The second electron miniband of a nonpolar ZnO/MgZnO superlattice with three layers in 4.8 nm

At zero in-plane momentum, an electron's envelope u(z) has H = −(d/dz) p (d/dz) + V, with p = (38.1/m) meV nm² for a relative mass m. These model layers repeat without end:

layer | material | d (nm) | V (meV) | m
1 | Mg0.3Zn0.7O | 0.8 | 420 | 0.3
2 | ZnO | 3 | 0 | 0.24
3 | Mg0.1Zn0.9O | 1 | 140 | 0.26

Enclose miniband 2 for all Bloch vectors, in meV.

All bounds are rounded outwards (lower ones down, upper ones up). Widths, gaps and percentages come from the printed bounds.

A free (Neumann) cut lets u jump, so it can only lower the levels. A hard (Dirichlet) one forces u = 0, and can only raise them. Neither leaves any dependence on the Bloch vector. Cutting all three interfaces leaves boxes with levels V + p(jπ/d)², from j = 0 if free and j = 1 if hard. Here p ≈ 127.0, 158.8, 146.5 and pπ²/d² ≈ 1958, 174.1, 1446. Rounded outwards, the free levels start 0, 140, 174 and the hard ones 175, 697, 1567.

Each level is certified by a count. A layer's solution with end values u and w gives ⟨H − E⟩ = a(u² + w²) − 2buw, where q = √(|E − V|/p), a = pq cot qd and b = pq/sin qd (hyperbolic if E < V). Adding these forms gives an exact Schur complement, a cyclic matrix in which neighbouring interfaces couple by −b (the last by +b if u is antiperiodic). So the levels below E number Σ ⌊qd/π⌋, over layers with E > V, plus that matrix's negative pivots (Wittrick–Williams).

By Floquet theory the bottom of miniband 2 is the second antiperiodic level. At E = 214.5, with p and q unrounded in the later columns:

layer | E − V | q | qd | a | b
1 | −205.5 | 1.2720 | 1.018 | 210.105 | 134.334
2 | 214.5 | 1.1624 | 3.487 | 512.489 | −544.699
3 | 74.5 | 0.7130 | 0.713 | 120.821 | 159.733

From the interface before layer 1, the diagonal is 330.926, 722.594, 633.310 and the corner entry 159.733. These rounded entries have pivots 331, 668, 0.066, of the same signs as the exact ones, so the count is 1 + 0 = 1 and the bottom is above 214.5.

The top of miniband 2 is the second periodic level. At E = 304.2:

layer | E − V | q | qd | a | b
1 | −115.8 | 0.9549 | 0.764 | 188.492 | 144.300
2 | 304.2 | 1.3843 | 4.153 | 137.640 | −259.300
3 | 164.2 | 1.0585 | 1.059 | 87.225 | 177.960

From the interface before layer 1, the diagonal is 275.717, 326.132, 224.865 and the corner entry −177.960. These rounded entries have pivots 276, 251, −0.17, of the same signs as the exact ones, so the count is 1 + 1 = 2 and the top is below 304.2.

Bisecting on the same count gives the levels for each choice of cut:

cut at | bottom ≥ | top ≤ | excess over the last row's width | time
every interface | 140 | 697 | 522% | –
middle of layer 1 only | 214.2 | 307.0 | 3.5% | 48 ms on average
middle of layer 2 only | 83 | 329 | 174% | –
middle of layer 3 only | 212 | 351 | 55% | –
no cut | 214.52 | 304.14 | – | 25 ms

With no cut, the bottom is also at most 214.53 and the top at least 304.13, so the width lies in [89.60, 89.62]. Miniband 1 ends in [77.85, 77.86], so the gap below lies in [136.66, 136.68]. Miniband 3 starts in [428.47, 428.48], so the gap above lies in [124.33, 124.35].